Bound states of a network with one attractive vertex and one lead

The wires are DG, GH, IK of length 1; AB, CF, DF, GJ of length 2; BC, BE, CD, GI of length 3. A half-infinite lead starts at E. A continuous ψ has the energy ∫ψ′² + Σαψ(vertex)², with α = −1 at E; α = 0 at A, D, G, H and J; α = 1 at F and I; α = 2 at B; α = 3 at C and K. Count the levels λ = −κ² below the continuum, and bound them.

Bounds on λ and κ are rounded outwards (lower ones down, upper ones up), and for the supersolution κ coth κℓ is rounded down and κ/sinh κℓ up. Percentages come from the printed bounds, and are rounded up.

For given vertex values, named after the vertices, the least energy is approached with ψ linear on the wires and nearly constant on the leads:

A²/2 + 19B²/6 + 25C²/6 + 11D²/6 − 2E²/3 + 2F² + 17G²/6 + H² + 7I²/3 + J²/2 + 4K² − AB − 2BC/3 − 2BE/3 − 2CD/3 − CF − DF − 2DG − 2GH − 2GI/3 − GJ − 2IK
= (1/2)(A − B)² − (2/3)(E + B/2)² + (17/6)(B − 2C/17)² + (H − G)² + (1/2)(J − G)² + 4(K − I/4)² + (25/12)(I − 4G/25)² + (32/25)(G − 25D/32)² + (421/102)(C − 34D/421 − 51F/421)² + (13811/13472)(D − 1040F/1973)² + (6529/3946)F².

With one negative square, there is exactly one negative level.

Cutting every wire at its midpoint lowers all levels, and forcing ψ = 0 at a vertex's neighbours raises the lowest. Either way, each attractive vertex is left at the centre of a star, whose κ solves one equation.

vertex | cut star | pinned star
E | κ[1 + tanh(3κ/2)] = 1, κ ≤ 0.587 | κ[1 + coth(3κ)] = 1, κ ≥ 0.47

So −0.345 ≤ λ₁ ≤ −0.220.

For given vertex values, the least energy plus κ²∫ψ² is a quadratic form. Its matrix Q has the diagonal α + κ×(leads) + Σκ coth κℓ and the off-diagonals −κ/sinh κℓ. At κ = 0.49, (κ coth κℓ, κ/sinh κℓ) is (1.078, 0.962) for ℓ = 1; (0.650, 0.429) for ℓ = 2; (0.544, 0.238) for ℓ = 3. Rounded down and applied to (2, 2, 1, 1, 20, 1, 1, 1, 1, 1, 1), Q gives

A: 0.650×2 − 0.429×2 = 0.442
B: 3.738×2 − 0.429×2 − 0.238×(1 + 20) = 1.62
C: 4.738×1 − 0.238×(2 + 1) − 0.429×1 = 3.595
D: 2.272×1 − 0.238×1 − 0.429×1 − 0.962×1 = 0.643
E: 0.034×20 − 0.238×2 = 0.204
F: 2.300×1 − 0.429×(1 + 1) = 1.442
G: 3.350×1 − 0.962×(1 + 1) − 0.238×1 − 0.429×1 = 0.759
H: 1.078×1 − 0.962×1 = 0.116
I: 2.622×1 − 0.238×1 − 0.962×1 = 1.422
J: 0.650×1 − 0.429×1 = 0.221
K: 4.078×1 − 0.962×1 = 3.116

Such a positive vector with no negative row (a supersolution) makes Q positive semidefinite, so λ₁ ≥ −0.2401. In general Q has one negative pivot for each level below −κ². Take the pivots from A to K.

At κ = 0.48 they are 0.645, 3.43, 4.70, 2.25, 0.00011, 2.13, 2.90, 0.756, 2.58, 0.553, 3.72, and at 0.479 the negative one is E's −0.0017, so −0.23040 ≤ λ₁ ≤ −0.22944.

Against that upper bound, κ² of the deepest cut star overstates the binding energy by at most 51%, and the supersolution, with κ set just above the numerical ground state's, overstates it by at most 4.7%.

With R the inverse of the zero-energy form's matrix, changing one α by −1/Rᵥᵥ makes that form singular, and a level passes through zero.

vertex | α | Rᵥᵥ | the count becomes
A | 0 | 2.357 | 2 for α < about −0.424
B | 2 | 0.3566 | 2 for α < about −0.804
C | 3 | 0.2648 | 2 for α < about −0.776
D | 0 | 1.143 | 2 for α < about −0.875
E | −1 | −1.411 | 0 for α ≥ about −0.291
F | 1 | 0.6044 | 2 for α < about −0.655
G | 0 | 1.479 | 2 for α < about −0.676
H | 0 | 2.479 | 2 for α < about −0.403
I | 1 | 0.5179 | 2 for α < about −0.931
J | 0 | 3.479 | 2 for α < about −0.287
K | 3 | 0.2824 | 2 for α < about −0.541